Two qubits with XX coupling, and two modes with bond and anisotropic coupling

With Pauli matrices X, Y, Z and untruncated oscillators a and b, in units of a's quantum,
H = X₁X₂ + a†a + 0.5b†b + 0.4X₁X₂(a + a†) + [(0.4X₁ + 0.2iY₁ + 0.2X₂ + 0.1iY₂)b† + h.c.].
Bound the ground energy E from below, by sums of squares and by constraints on the ground state's moments.

Bounds are rounded outwards (lower ones down, upper ones up). Gaps and percentages come from the printed numbers, unless stated otherwise.

H is real and commutes with Z₁Z₂(−1)^(b†b). A Ritz state with up to 8 quanta gives E ≤ −1.26352895, which is S ≈ 0.264 below the uncoupled level at −1.000. Dropping the squares A†A with A = 0.4X₁X₂ + a and 0.5A†A with A = 0.8X₁ + 0.4iY₁ + 0.4X₂ + 0.2iY₂ + b leaves −0.66 + 0.32Z₁ + 0.08Z₂ + 0.68X₁X₂ − 0.08Y₁Y₂, so E ≥ −1.5189, a gap of 0.97 S.

Any other squares A†A may be dropped too, if what remains acts on the qubits alone. Letting A combine a, a†, b, b† and qubit operators of the same symmetry gives −1.2848, closing 92% of that gap. Further terms in A, the best pair first, with the runners-up in brackets:
Y₁Y₂b and Y₁Y₂b†: −1.2727, 96% closed (in their place, the pair with Z₁Z₂b would reach about −1.2764 and that with Z₁b −1.2793).
Z₁b and Z₁b†: −1.2694, 98% closed (in their place, the pair with iX₁Y₂b would reach about −1.2694 and that with X₁Z₂a −1.2700).
X₁Z₂a and X₁Z₂a†: −1.2666, 99% closed (in their place, the pair with Z₁X₂a would reach about −1.2669 and that with iY₁Z₂a −1.2678).
iY₂a and iY₂a†: −1.26431, 99.7% closed (in their place, the pair with X₁X₂b would reach about −1.26580 and that with iY₁X₂b −1.26593).

Pruned and rounded, such a certificate is H = R + Σ Qᵢⱼvᵢ†vⱼ, with Q positive semidefinite and given by its lower triangle:
v = (X₁X₂, a),
Q = [0.161; 0.4, 1].
v = (X₁, iY₁, X₂, iY₂, X₁Z₂, iZ₁Y₂, b, b†, Y₁Y₂b, Y₁Y₂b†),
Q = [0.328; 0.034, 0.005; 0.17, 0.018, 0.09; 0.026, 0.016, 0.024, 0.343; 0.024, 0.015, 0.023, 0.33, 0.32; −0.028, −0.001, −0.015, 0.034, 0.033, 0.011; 0.37, 0.039, 0.19, 0.048, 0.046, −0.025, 0.428; 0.021, 0, 0.01, −0.048, −0.046, −0.008, 0.02, 0.01; −0.004, 0.002, 0.004, 0.081, 0.078, 0.001, −0.013, −0.01, 0.041; 0.013, −0.002, 0.004, −0.08, −0.078, −0.01, 0.01, 0.013, −0.02, 0.021].
Expanding reproduces H's terms with oscillators, for example:
X₁b: 0.37 + 0.021 − 0.001 + 0.01 = 0.4
iY₁b: −0.039 − 0.081 − 0.08 = −0.2
X₂b: 0.19 + 0.01 = 0.2
iY₂b: −0.002 − 0.002 − 0.048 − 0.048 = −0.1
X₁X₂a: 0.4
a†a: 1
b†b: 0.428 + 0.01 + 0.041 + 0.021 = 0.5
X₁Z₂b: 0.046 − 0.046 = 0
iY₁Z₂b: 0.004 − 0.004 = 0
Z₁X₂b: 0.078 − 0.078 = 0
What remains is R = −1.289 − 0.002Y₁Y₂, whose lowest eigenvalue gives E ≥ −1.291. This short version closes 89% of the first gap.

Allowing every A that is linear in the oscillators is the same as minimizing ⟨H⟩ over moments of degree 2 with all ⟨A†A⟩ ≥ 0, and gives −1.263554. An eigenstate also has ⟨[H, O]⟩ = 0, which that optimum violates. Of the most violated cases, these four gain most, with shares from unrounded bounds:
[H, X₁b] = −0.4 + 0.2Z₁ − 0.2X₁X₂ − 0.1iX₁Y₂ − 0.5X₁b − 0.4(Z₁b² − Z₁b†b) has the mean 7.3e-4. Imposed alone, it closes 3.0% of what is left.
[H, X₂b] = −0.2 + 0.1Z₂ − 0.4X₁X₂ − 0.2iY₁X₂ − 0.5X₂b − 0.2(Z₂b² − Z₂b†b) has the mean −5.5e-4. Imposed alone, it closes 2.0% of what is left.
[H, iY₁Z₂b] = 0.2Z₂ − 0.1iY₁X₂ + 0.2Y₁Y₂ − 0.4Z₁Z₂ − 0.5iY₁Z₂b + 0.2i(Y₁X₂b² − Y₁X₂b†b) + 0.4(Y₁Y₂b² + Y₁Y₂b†b) − 0.8(Z₁Z₂b² + Z₁Z₂b†b) has the mean −6.7e-4. Imposed alone, it closes 1.1% of what is left.
[H, iZ₁Y₂b] = 0.1Z₁ − 0.2iX₁Y₂ + 0.4Y₁Y₂ − 0.2Z₁Z₂ − 0.5iZ₁Y₂b + 0.4i(X₁Y₂b² − X₁Y₂b†b) + 0.8(Y₁Y₂b² + Y₁Y₂b†b) − 0.4(Z₁Z₂b² + Z₁Z₂b†b) has the mean 5.7e-4. Imposed alone, it closes under 1% of what is left.
A ground state has ⟨O†[H, O]⟩ ≥ 0 as well, since O cannot lower its energy. The cases that limit the fourth moments are
O = a²: ⟨0.8X₁X₂a†²a + 2a†²a²⟩ ≤ 0.
O = ab: ⟨0.4X₁a†b†a + 0.2iY₁a†b†a + 0.2X₂a†b†a + 0.1iY₂a†b†a + 0.4X₁X₂a†b†b + 1.5a†b†ab⟩ ≤ 0.
O = b²: ⟨0.8X₁b†²b + 0.4iY₁b†²b + 0.4X₂b†²b + 0.2iY₂b†²b + b†²b²⟩ ≤ 0.

In the table O runs over the products whose commutator fits the degree, and ⟨Oᵢ†[H, Oⱼ]⟩ is a positive matrix.
constraints | moments | lower bound | gap/S | time
degree 2: squares | 65 | −1.263554 | 9.5e-5 | 10 ms
and [H, O] | 65 | −1.263548 | 7.2e-5 | 20 ms
and O†[H, O] | 65 | −1.263548 | 7.2e-5 | 30 ms
degree 4: squares alone | 291 | −1.263554 | 9.5e-5 | 0.2 s
and O†[H, O] for O = a², ab, b² | 291 | −1.26352950 | 2.1e-6 | 0.2 s
and [H, O] | 291 | −1.26352923 | 1.1e-6 | 0.2 s
and O†[H, O] | 291 | −1.26352897* | 7.6e-8 | 0.7 s
*Proved, but the solver was too inaccurate to tell whether these constraints give more.
Squares of degree 4 alone gain nothing, as their quartic terms cannot cancel. The solver's residuals are bounded with the ground state's ‖aᵏψ‖ ≤ 0.4ᵏ and ‖bᵏψ‖ ≤ 1.8ᵏ, which follow from taking those powers for O. Maximizing ⟨H⟩ under the last row's constraints gives E ≤ −1.263442 with no trial state.

With ⟨H⟩ held below the Ritz bound, the sixth row encloses these moments of the equal mixture of ground states:
moment | first row's optimum (uncertified) | proved
⟨X₁X₂⟩ | −0.977 | [−0.9767, −0.9766]
⟨X₁b⟩ | −0.355 | [−0.3548, −0.3546]
⟨iY₁b⟩ | 0.088 | [0.0875, 0.0876]
⟨X₂b⟩ | 0.342 | [0.3414, 0.3415]
⟨iY₂b⟩ | 0.076 | [0.0759, 0.0760]
⟨X₁X₂a⟩ | −0.388 | [−0.3881, −0.3880]
⟨a²⟩ | 0.155 | [0.1552, 0.1553]
⟨a†a⟩ | 0.154 | [0.1536, 0.1537]
⟨b†b⟩ | 0.135 | [0.1347, 0.1348]